One electron on the bare nuclei of alanine

The 13 nuclei of C₃H₇NO₂ are fixed by this idealized Z-matrix, in bohr and degrees:
C1
C2 C1 2.9
N3 C2 2.8 C1 109
C4 C2 2.9 C1 111 N3 −120
O5 C4 2.3 C2 127 C1 −25
O6 C4 2.55 C2 113 C1 160
H7 C1 2.05 C2 111 N3 180
H8 C1 2.05 C2 111 N3 −60
H9 C1 2.05 C2 111 N3 60
H10 C2 2.05 C1 110 H7 −60
H11 N3 1.95 C2 108 C1 −170
H12 N3 1.9 C2 109 C1 75
H13 O6 1.85 C4 103 C2 180
One nonrelativistic electron in ℝ³ has H = −½Δ − Σ Zᵢ/rᵢ in atomic units. We enclose the deepest levels of this ion, C₃H₇NO₂⁴⁷⁺.

Bounds are rounded outwards (lower ones down, upper ones up). Percentages come from the printed numbers.

Near a nucleus Z, the other 12 attract by Φ + U₁ + U₂ + …, where the multipole Uₗ has the angular mean square (Mₗrˡ)²/(2l+1), so M₁ is the field. Its 1s level should be near e = −Z²/2 − Φ. Distances are shown rounded, but all sums use them unrounded.
C1: Φ = 6/2.9 + 7/4.64 + 6/4.78 + 8/5.48 + 8/7.01 + 3×1/2.05 + 1/4.08 + 1/6.31 + 1/5.22 + 1/8.21 ≈ 9.614, so e ≈ −27.614. The fields, 0.71 from C2, 0.33 from N3, 0.27 from O5, 0.26 from C4 and 8 more, combine to M₁ = 1.39; M₂ = 0.247 and M₃ = 0.190.
C2: Φ = 2×6/2.9 + 7/2.8 + 8/4.66 + 8/4.55 + 3×1/4.11 + 1/2.05 + 1/3.88 + 1/3.86 + 1/6.07 ≈ 12.013, so e ≈ −30.013. The fields, 0.89 from N3, 0.71 from C1, 0.71 from C4, 0.39 from O6 and 8 more, combine to M₁ = 0.936; M₂ = 0.254 and M₃ = 0.270.
N3: Φ = 2×6/4.64 + 6/2.8 + 8/6.73 + 8/5.11 + 1/6.44 + 2×1/5.13 + 1/3.98 + 1/1.95 + 1/1.9 + 1/6.84 ≈ 9.465, so e ≈ −33.965. The fields, 0.77 from C2, 0.31 from O6, 0.28 from C4, 0.28 from C1 and 8 more, combine to M₁ = 1.51; M₂ = 0.328 and M₃ = 0.185.
C4: Φ = 6/4.78 + 6/2.9 + 7/4.64 + 8/2.3 + 8/2.55 + 2×1/5.26 + 1/6.57 + 1/4.05 + 1/4.81 + 1/6.26 + 1/3.47 ≈ 12.884, so e ≈ −30.884. The fields, 1.5 from O5, 1.2 from O6, 0.71 from C2, 0.33 from N3 and 8 more, combine to M₁ = 0.122; M₂ = 0.818 and M₃ = 0.449.
O5: Φ = 6/5.48 + 6/4.66 + 7/6.73 + 6/2.3 + 8/4.20 + 1/5.21 + 1/7.49 + 2×1/5.68 + 1/7.08 + 1/8.32 + 1/4.12 ≈ 9.118, so e ≈ −41.118. The fields, 1.1 from C4, 0.45 from O6, 0.28 from C2, 0.20 from C1 and 8 more, combine to M₁ = 2.13; M₂ = 0.614 and M₃ = 0.225.
O6: Φ = 6/7.01 + 6/4.55 + 7/5.11 + 6/2.55 + 8/4.20 + 1/7.74 + 1/8.58 + 1/7.39 + 1/5.31 + 1/4.25 + 1/6.77 + 1/1.85 ≈ 9.297, so e ≈ −41.297. The fields, 0.92 from C4, 0.45 from O5, 0.29 from H13, 0.29 from C2 and 8 more, combine to M₁ = 1.80; M₂ = 0.460 and M₃ = 0.188.

Cutting space into disjoint balls and their exterior, with Neumann conditions, lowers every level. For a nucleus alone in a ball of radius d, the slopes of hydrogen's regular s and p solutions at Zd give floors, in units of Z²: O (d = 0.7) has its first two levels above −0.503×64 and −0.181×64; N (d = 0.8) has its first two levels above −0.503×49 and −0.181×49; C (d = 0.8) has its first two levels above −0.509×36 and −0.193×36; H (d = 0.5) has no level under −3.056. In C4's ball the others attract by at most Σ Z/(distance − 0.8) ≈ 6/3.98 + 6/2.1 + 7/3.84 + 8/1.5 + 8/1.75 + 2×1/4.46 + 1/5.77 + 1/3.25 + 1/4.01 + 1/5.46 + 1/2.67, which rounds up to 17.9. The exterior's potential is harmonic, so it is lowest on some ball's surface. For each ball, here are that attraction, the floors under its first two levels, and the floor under the potential on its surface.
ball | others | first | second | surface
C1 | 12.5 | −30.9 | −19.5 | −20.0
C2 | 16.0 | −34.4 | −23.0 | −23.5
N3 | 12.3 | −37.0 | −21.2 | −21.1
C4 | 17.9 | −36.3 | −24.9 | −25.4
O5 | 11.4 | −43.6 | −23.0 | −22.9
O6 | 11.6 | −43.8 | −23.2 | −23.1
H13 (the worst H) | 14.0 | −17.1 | – | −16.0
So at most 6 levels lie under ρ = −25.4, set by C4's surface, and the ground energy is at least −43.8, against −1152 for the united atom.

With that count, Temple's lower bound lies about σ²/(−25.4 − e) under the energy of a trial function with variance σ². A plain 1s has σ² ≈ M₁²/Z² + 9M₂²/2Z⁴ + 45M₃²/Z⁶. The factor 1 + Σ Uₗ(1/(lZ²) + r/((l+1)Z)), over l ≤ L, cancels those multipoles and gains about 9M₁²/4Z⁴ + 15M₂²/2Z⁶ + 525M₃²/8Z⁸.
C1: σ² ≈ 1.39²/36 + 0.247²/288 + 0.190²/1037 ≈ 0.054, and with every remainder bounded it is at most 0.054, costing 0.054/2.21 = 0.024. Polarizing gains 0.0034 + 9.8×10⁻⁶ + 1.4×10⁻⁶, and leaves σ² ≤ 0.00056, 0.00016, 0.00012 for L = 1, 2, 3.
C2: σ² ≈ 0.936²/36 + 0.254²/288 + 0.270²/1037 ≈ 0.025, and with every remainder bounded it is at most 0.025, costing 0.025/4.61 = 0.0054. Polarizing gains 0.0015 + 1.0×10⁻⁵ + 2.8×10⁻⁶, and leaves σ² ≤ 0.00032, 0.00012, 2.8×10⁻⁵ for L = 1, 2, 3.
N3: σ² ≈ 1.51²/49 + 0.328²/534 + 0.185²/2614 ≈ 0.047, and with every remainder bounded it is at most 0.047, costing 0.047/8.57 = 0.0055. Polarizing gains 0.0021 + 6.9×10⁻⁶ + 3.9×10⁻⁷, and leaves σ² ≤ 0.00035, 5.7×10⁻⁵, 4.1×10⁻⁵ for L = 1, 2, 3.
C4: σ² ≈ 0.122²/36 + 0.818²/288 + 0.449²/1037 ≈ 0.0029, and with every remainder bounded it is at most 0.0031, costing 0.0031/5.48 = 0.00057. Polarizing gains 2.6×10⁻⁵ + 0.00011 + 7.9×10⁻⁶, and leaves σ² ≤ 0.0027, 0.00026, 2.9×10⁻⁵ for L = 1, 2, 3.
O5: σ² ≈ 2.13²/64 + 0.614²/910 + 0.225²/5825 ≈ 0.071, and with every remainder bounded it is at most 0.072, costing 0.072/15.7 = 0.0046. Polarizing gains 0.0025 + 1.1×10⁻⁵ + 2.0×10⁻⁷, and leaves σ² ≤ 0.00066, 6.4×10⁻⁵, 5.0×10⁻⁵ for L = 1, 2, 3.
O6: σ² ≈ 1.80²/64 + 0.460²/910 + 0.188²/5825 ≈ 0.051, and with every remainder bounded it is at most 0.051, costing 0.051/15.9 = 0.0032. Polarizing gains 0.0018 + 6.1×10⁻⁶ + 1.4×10⁻⁷, and leaves σ² ≤ 0.00036, 3.4×10⁻⁵, 2.6×10⁻⁵ for L = 1, 2, 3.

Lehmann's method treats the 6 functions together: if (H−λ)(H−ρ) is negative on the span of m of them, m levels lie between λ and ρ. Terms between sites are bounded by Cauchy–Schwarz. This and Ritz's upper bounds take 0.9 s of interval arithmetic. The table has each level's enclosure without polarization, its widths before rounding as L grows, and the best enclosure.
level | near | L=0 | widths at L=1, 2, 3 | best | width/Φ
1 | O6 | [−41.3000, −41.2967] | 2×10⁻⁵, 2×10⁻⁶, 1×10⁻⁶ | [−41.298543, −41.298541] | 2×10⁻⁵%
2 | O5 | [−41.1230, −41.1183] | 4×10⁻⁵, 4×10⁻⁶, 3×10⁻⁶ | [−41.120867, −41.120863] | 4×10⁻⁵%
3 | N3 | [−33.9709, −33.9653] | 4×10⁻⁵, 6×10⁻⁶, 4×10⁻⁶ | [−33.967508, −33.967503] | 5×10⁻⁵%
4 | C4 | [−30.88448, −30.88391] | 0.0005, 5×10⁻⁵, 7×10⁻⁶ | [−30.884061, −30.884053] | 6×10⁻⁵%
5 | C2 | [−30.0183, −30.0128] | 7×10⁻⁵, 2×10⁻⁵, 6×10⁻⁶ | [−30.014388, −30.014381] | 6×10⁻⁵%
6 | C1 | [−27.639, −27.613] | 0.0002, 7×10⁻⁵, 5×10⁻⁵ | [−27.61714, −27.61708] | 0.0006%

The O levels spread over at least 0.177, from O6 up to O5. The C levels spread over at least 3.26, from C4 up to C1. To more digits C1's e is in [−27.6137321, −27.6137320], so level 6 lies between 0.00334 and 0.00341 below it. The balls' −43.8 was 6.1% too low.